Making a bootstrap see the offset charge of three capacitively coupled Josephson junctions

Superconducting islands 1, 2 and 3 and the ground, 0, are joined by the junctions 1–2, 2–0 and 2–3. A junction of the default area, 1, has capacitance C and Josephson energy 0.5, in units of e²/2C. A further capacitance 0.5C joins each of 1–0, 2–0 and 3–0. H = 4(n − g)ᵀc⁻¹(n − g) + V, where c is the capacitance matrix in units of C, nⱼ = −i ∂/∂φⱼ counts Cooper pairs, with no cut-off, the offset charges are g = (0.3, 0, 0), and
  V = −0.5 cos φ₂ − 0.5 cos(φ₁ − φ₂) − 0.5 cos(φ₂ − φ₃).
Bound the ground energy E₀.

Bounds, including those on the charging energy, ε and the shift, are rounded outwards (lower ones down, upper ones up). Gaps and percentages come from the printed numbers.

Here c = [1.5, −1, 0; −1, 3.5, −1; 0, −1, 1.5], so the charging energy at g = 0 is (136n₁² + 96n₁n₂ + 64n₁n₃ + 72n₂² + 96n₂n₃ + 136n₃²)/39. With the offsets it is (3400n₁² + 2400n₁n₂ + 1600n₁n₃ + 1800n₂² + 2400n₂n₃ + 3400n₃² − 2040n₁ − 720n₂ − 480n₃ + 306)/975. With uⱼ = exp(iφⱼ), n − g has the same commutators as n, so squares alone can't prove more than the ground energy at g = 0. But charges are integers, which makes each of these products P nonnegative:
  n₁(n₁ − 1), n₂(n₂ − 1), n₃(n₃ − 1), (n₁ + n₂)(n₁ + n₂ − 1), (n₁ + n₃)(n₁ + n₃ − 1), (n₂ + n₃)(n₂ + n₃ − 1), (n₁ − n₃)(n₁ − n₃ − 1), (n₁ − n₂)(n₁ − n₂ − 1), (n₂ − n₃)(n₂ − n₃ − 1), (n₁ + n₂ + n₃)(n₁ + n₂ + n₃ − 1)

Subtracting
  1.2n₁(n₁ − 1) + 0.4(n₁ + n₂ + n₃)(n₁ + n₂ + n₃ − 1)
leaves the charging energy (1840n₁² + 1620n₁n₂ + 820n₁n₃ + 1410n₂² + 1620n₂n₃ + 3010n₃² − 480n₁ − 330n₂ − 90n₃ + 306)/975, which is at least 0.2775 for all real n. Its offset can only raise the energy, so E₀ ≥ 0.2775 + min ε, where ε is the local energy of any exp F under (368n₁² + 324n₁n₂ + 164n₁n₃ + 282n₂² + 324n₂n₃ + 602n₃²)/195 + V. Take
  F = 0.25 cos φ₂ + 0.23 cos(φ₁ − φ₂) + 0.15 cos(φ₂ − φ₃)
  ∂₁F = −0.23 sin(φ₁ − φ₂)
  ∂₂F = −0.25 sin φ₂ + 0.23 sin(φ₁ − φ₂) − 0.15 sin(φ₂ − φ₃)
  ∂₃F = 0.15 sin(φ₂ − φ₃)
  ε = (−237352 − 69000 cos φ₁ − 270000 cos φ₂ − 45000 cos φ₃ − 13800 cos(φ₁ − φ₃) − 225200 cos(φ₁ − φ₂) + 88125 cos 2φ₂ − 135000 cos(φ₂ − φ₃) + 69000 cos(φ₁ − 2φ₂) + 45000 cos(2φ₂ − φ₃) + 86227 cos(2φ₁ − 2φ₂) + 13800 cos(φ₁ − 2φ₂ + φ₃) + 63000 cos(2φ₂ − 2φ₃))/1950000
A sum of squares proves ε ≥ −0.45, so E₀ ≥ −0.1725. With more harmonics,
  F = 0.03 cos φ₁ + 0.31 cos φ₂ + 0.28 cos(φ₁ − φ₂) − 0.01 cos 2φ₂ + 0.15 cos(φ₂ − φ₃) − 0.01 cos(φ₁ − 2φ₂) − 0.01 cos(2φ₁ − 2φ₂)
  ε = (−329589 + 4544 cos φ₁ − 88132 cos φ₂ − 55800 cos φ₃ + 1176 cos 2φ₁ + 21786 cos(φ₁ + φ₂) − 16800 cos(φ₁ − φ₃) − 46548 cos(φ₁ − φ₂) + 22833 cos 2φ₂ + 3600 cos(φ₂ + φ₃) − 135000 cos(φ₂ − φ₃) + 24744 cos(2φ₁ − φ₂) − 972 cos(φ₁ + 2φ₂) + 3600 cos(φ₁ + φ₂ − φ₃) − 3600 cos(φ₁ − φ₂ + φ₃) + 2400 cos(φ₁ − φ₂ − φ₃) + 21568 cos(φ₁ − 2φ₂) − 17484 cos 3φ₂ + 55800 cos(2φ₂ − φ₃) + 1200 cos(2φ₁ − φ₂ − φ₃) − 2740 cos(2φ₁ − 2φ₂) + 16800 cos(φ₁ − 2φ₂ + φ₃) − 19182 cos(φ₁ − 3φ₂) + 564 cos 4φ₂ − 3600 cos(3φ₂ − φ₃) + 63000 cos(2φ₂ − 2φ₃) − 1236 cos(3φ₁ − 2φ₂) − 19928 cos(2φ₁ − 3φ₂) − 2400 cos(φ₁ − 3φ₂ + φ₃) + 804 cos(φ₁ − 4φ₂) − 18256 cos(3φ₁ − 3φ₂) − 1200 cos(2φ₁ − 3φ₂ + φ₃) + 904 cos(2φ₁ − 4φ₂) + 892 cos(3φ₁ − 4φ₂) + 652 cos(4φ₁ − 4φ₂))/1950000
Now ε ≥ −0.33, so E₀ ≥ −0.0525. On the charge states (0, −1, 0), (0, −1, 1), (0, 0, 0), (0, 1, −1), (0, 1, 0), (1, −1, 0),
  H = [942/325, 0, −0.25, 0, 0, 0; 0, 3346/975, −0.25, 0, 0, 0; −0.25, −0.25, 102/325, −0.25, −0.25, −0.25; 0, 0, −0.25, 2866/975, 0, 0; 0, 0, −0.25, 0, 462/325, 0; 0, 0, −0.25, 0, 0, 1786/975],
and the vector (0.09, 0.08, 1, 0.09, 0.2, 0.15) gives E₀ ≤ 0.163.

Level L imposes ⟨O†O⟩ ≥ 0 on products of up to L of V's exponentials, or up to L − 1 and one charge, and ⟨O†PO⟩ ≥ 0 on products of up to L − 1. The duals are checked exactly. The gap is the distance to the best upper bound, relative to the shift E₀(g) − E₀(0) ≈ 0.289.

L | free moments | lower bound without P | with P | gap | seconds
1 | 30 | −0.28 | −0.06 | 0.68 | 0.05
2 | 238 | −0.1535 | 0.1333 | 0.012 | 2

A trial state with all |nⱼ| ≤ 9 gives E₀ ≤ 0.1369. At g = 0, the last bound without P and a similar trial state put E₀(0) in [−0.1535, −0.1519], so the shift lies in [0.2852, 0.2904]. At level 2 the heaviest term with P is about 1.3 O†PO, with P = n₁(n₁ − 1) and O ≈ 1 + 0.1u₂ − 0.1u₁⁻¹u₂, rounded to tenths and without any smaller terms.

kept at level 2 (selected cases) | lower bound | part of the full gain
no P | −0.1535 | 0%
only ⟨P⟩ ≥ 0 | 0.0848 | 83.1%
only single islands' P | 0.1098 | 91.8%
only P = n₁(n₁ − 1) | 0.0670 | 76.9%
only P = n₂(n₂ − 1) | −0.1535 | 0%
only P = n₃(n₃ − 1) | −0.1535 | 0%
only P = (n₁ + n₂)(n₁ + n₂ − 1) | −0.0543 | 34.6%
only P = (n₁ + n₃)(n₁ + n₃ − 1) | −0.0421 | 38.8%
only P = (n₂ + n₃)(n₂ + n₃ − 1) | −0.1535 | 0%
only P = (n₁ + n₂ + n₃)(n₁ + n₂ + n₃ − 1) | −0.0336 | 41.8%
everything | 0.1333 | 100%

The last optimum without P has ⟨n⟩ = g, and its least ⟨P⟩ is ⟨n₁(n₁ − 1)⟩ = −0.19, which no integer charge allows.

As the first offset varies:

g₁ | E₀, from level 2 and a trial state
0 | [−0.1535, −0.1519]
0.1 | [−0.1213, −0.1193]
0.2 | [−0.0248, −0.0221]
0.4 | [0.3428, 0.3479]